Stark shift of tetrahydrothiophene at 8 kV/cm

Treat tetrahydrothiophene (SMILES C1CCSC1), in one puckered conformation, as a rigid rotor with principal axes a, b and c, ignoring nuclear spin and any torsion or inversion (whose tunnelling can average away a component of a real dipole). Its calculated dipole (B3LYP/def2-SVPD) is 2.15 D along the a axis. With no angular momentum about the field, a state is a function of the field's direction n = (x, y, z) in the frame (a, b, c). In GHz, with its rounded rotational constants, a coupling of 0.5034 per D·kV/cm and L = −i n×∇ on the unit sphere,

H = 5.96 L_x² + 4.3 L_y² + 2.75 L_z² − 8.66x.

Bound its lowest eigenvalue E, and how well 8 kV/cm orients the dipole. All claims are about this model, not about experiment.

Bounds, including derived ones and any figure marked "at least", are rounded outwards (lower ones down, upper ones up). Gaps and percentages come from the printed bounds.

The field term alone gives E ≥ −8.66. To use the kinetic energy, take Barta's bound E ≥ min Hψ/ψ with ψ = exp(k·n). The linear part of this local energy is (7.05k_x − 8.66)x, when k_y = k_z = 0, and the rest is −5.96(n×k)_x² − 4.3(n×k)_y² − 2.75(n×k)_z². Cancelling the linear part, with k ≈ (1.23, 0, 0), proves E ≥ −6.49. The better choice k = (0.8, 0, 0) has

Hψ/ψ ≈ −3.02x − 1.76y² − 2.752z².

Add 2.753(x² + y² + z² − 1), which is zero, and complete the squares:

2.753(x − 0.5485)² + 0.993y² + 0.001z² − 3.5812.

Done in exact fractions, this gives E ≥ −3.582.

From above, k = (0.98, 0, 0) has |⟨n⟩| = coth 2|k| − 1/(2|k|) = 0.530281, with |k| = 0.980000, and energy (0.530281/0.980000)(3.525·0.98² − 8.66·0.98). Hence E ≤ −2.760.

For a convergent ladder, keep the spherical harmonics up to J, and within the rest replace the field term by its minimum, −8.66. That lowers H and leaves only shell J + 1 coupled; higher shells lie above 2.75(J + 2)(J + 3) − 8.66. At J = 0 the coupled levels solve E = −8.66²/[3(−1.610 − E)], the rest of shell 1 lies at 0.050 and 1.600, and the bound is the least of all these.

J | lower | Ritz (upper) | gap/|E| | time
0 | −5.9 | 0 | 212% | 5 ms
1 | −2.90 | −2.59 | 11% | 4 ms
2 | −2.7861 | −2.7812 | 0.18% | 4 ms
3 | −2.785073 | −2.785045 | 0.0010% | 6 ms
4 | −2.7850695 | −2.7850693 | 7.2×10⁻⁶% | 6 ms

So the exponentials miss E by 29% from below and 0.90% from above, and the ladder passes them at J = 1 and J = 2. Second-order perturbation theory, −(8.66²/7.05)/3 = −3.546, is too low by at least 0.76. Harmonic libration about the field, with quanta 6.901 and 8.630, gives half their sum less 8.66, or −0.895, too high by at least 1.8.

E is concave in the field, and its slope against the relative field is −8.66⟨cos⟩, for the angle between dipole and field. At 7.92 and 8.08 kV/cm it is at least −2.73893 and −2.83143, against at most −2.78506 midway. So (−2.73893 + 2.78506)/0.01 ≤ 8.66⟨cos⟩ ≤ (−2.78506 + 2.83143)/0.01, and for tetrahydrothiophene ⟨cos⟩ lies in [0.5326, 0.5355]. The next eigenvalue of this H, 7.05 above E without a field, lies in [7.569830, 7.569833] by the last row's matrices, which is 10.3548 to 10.3550 above it.

Gaps and ratios use the printed bounds unless stated. Intermediate decimals and uncertified values are each rounded from full precision, but the libration estimate uses the printed ones. The comparisons with E use the table's best bounds, which are tighter than the worked exponentials'.